Gap at charge neutrality of a Dirac cone in a rectangular superlattice with plane group p2mm

In the infinite plane, H = σ·p + U + mσz with p = −i∇ and

U = 0.4 C₁ − 0.3 C₂
m = 0.2
C₁ = cos x
C₂ = cos x cos y

The coordinates are the phases of the reciprocal basis vectors b₁ and b₂, the second anticlockwise of the first, and energies are in units of ħ|b₁| times the cone's velocity. Reciprocal vectors G = (h, j) have integer entries, and |G|² = h² + 2j². Number the bands in order as …, −1, 1, …, continuing from the bare cones. Bound Δ = min E₁(k) − max E₋₁(k).

Bounds, including those on ‖W‖ and |k| below, are rounded outwards (lower ones down, upper ones up). Percentages and bounds on Δ come from the printed numbers.

Term-by-term estimates bound the two entries of W = U + mσz: −0.5 ≤ 0.2 + 0.4 C₁ − 0.3 C₂ ≤ 0.9 and −0.9 ≤ −0.2 + 0.4 C₁ − 0.3 C₂ ≤ 0.5. So ‖W‖ ≤ 0.9.

H has no lowest level, so a truncated matrix A gives no bound by itself. In the window |E| < 0.77, and for |k| ≤ 0.867, an omitted wave keeps a margin d = |G| − 0.867 − 0.9 − 0.77. If every d is positive, the omitted block of H − E has an inverse between ±1/d, even while W is being switched on. So by the Schur complement, with N states kept, bands −1 and 1 lie between levels N/2 and N/2 + 1 of A − R and the same levels of A + R, where R = Σ W|p⟩⟨p|W/d over the omitted states. A bound counts only if it falls inside the window. Where a coarse search puts the edges:

states | least d | E₋₁ at Γ, in A | certified | E₁ at Γ, in A | certified
22 | (√6 − 0.867) − 1.67 ≈ −0.09 | −0.1662 | no bound | 0.1662 | no bound
46 | (√11 − 0.867) − 1.67 ≈ 0.78 | −0.16564 | [−0.16577, −0.16551] | 0.16564 | [0.16551, 0.16577]

In A, E₋₁ is too low with 22 states, and E₁ is too high with 22 states. The lattice's symmetries, with the spin turned to match and time reversed for each reflection, leave 1/4 of the zone, a quadrilateral with corners Γ = (0, 0), X = (1/2, 0), Y = (0, 1/2) and S = (1/2, 1/2).

k | bare cones | E₋₁ | E₁
Γ | 0, 0 | [−0.166, −0.165] | [0.165, 0.166]
X | −0.50, 0.50 | [−0.455, −0.453] | [0.453, 0.455]
Y | −0.71, 0.71 | [−0.610, −0.606] | [0.606, 0.610]
S | −0.87, 0.87 | [−0.667, −0.659] | [0.659, 0.667]

A is affine in k. On a triangle, the top Ritz value of A + R in the centre's states up to band −1 is convex, and so greatest at a corner. Six triangles give E₋₁ ≤ −0.095:

corners | top Ritz value there
Γ, (0, 1/4), (1/4, 1/4) | −0.095, −0.318, −0.380
Γ, (1/4, 0), (1/4, 1/4) | −0.107, −0.261, −0.361
(0, 1/4), Y, (1/4, 1/4) | −0.331, −0.591, −0.366
(1/4, 0), X, (1/4, 1/4) | −0.277, −0.435, −0.337
(1/4, 1/4), Y, S | −0.385, −0.563, −0.631
(1/4, 1/4), X, S | −0.393, −0.358, −0.597

For E₁, add to A − R a large multiple of the projector on the centre's states up to band −1. By its rank, the least eigenvalue is still at most the level that bounds E₁. That is concave, and so least at a corner. Six triangles give E₁ ≥ 0.095:

corners | least eigenvalue there
Γ, (0, 1/4), (1/4, 1/4) | 0.095, 0.318, 0.379
Γ, (1/4, 0), (1/4, 1/4) | 0.107, 0.260, 0.360
(0, 1/4), Y, (1/4, 1/4) | 0.331, 0.591, 0.366
(1/4, 0), X, (1/4, 1/4) | 0.277, 0.435, 0.336
(1/4, 1/4), Y, S | 0.385, 0.562, 0.631
(1/4, 1/4), X, S | 0.393, 0.357, 0.596

Conversely, E₋₁ ≥ −0.16577 at Γ and E₁ ≤ 0.16577 there too, so Δ ≤ 0.33154. The slack is the distance to that, as a share of its size. Now bisect the worst cell repeatedly, each half keeping its parent's bound if that is better.

triangles | max E₋₁ ≤ | min E₁ ≥ | Δ ≥ | slack | time
6 + 6 | −0.095 | 0.095 | 0.190 | 43% | 50 ms
24 + 24 | −0.1652 | 0.1652 | 0.3304 | 0.34% | 0.2 s

So 0.3304 ≤ Δ ≤ 0.33154. Discarding the cells whose bounds rule them out puts the maximum within 0.023 of Γ and the minimum within 0.023 of Γ, up to symmetry.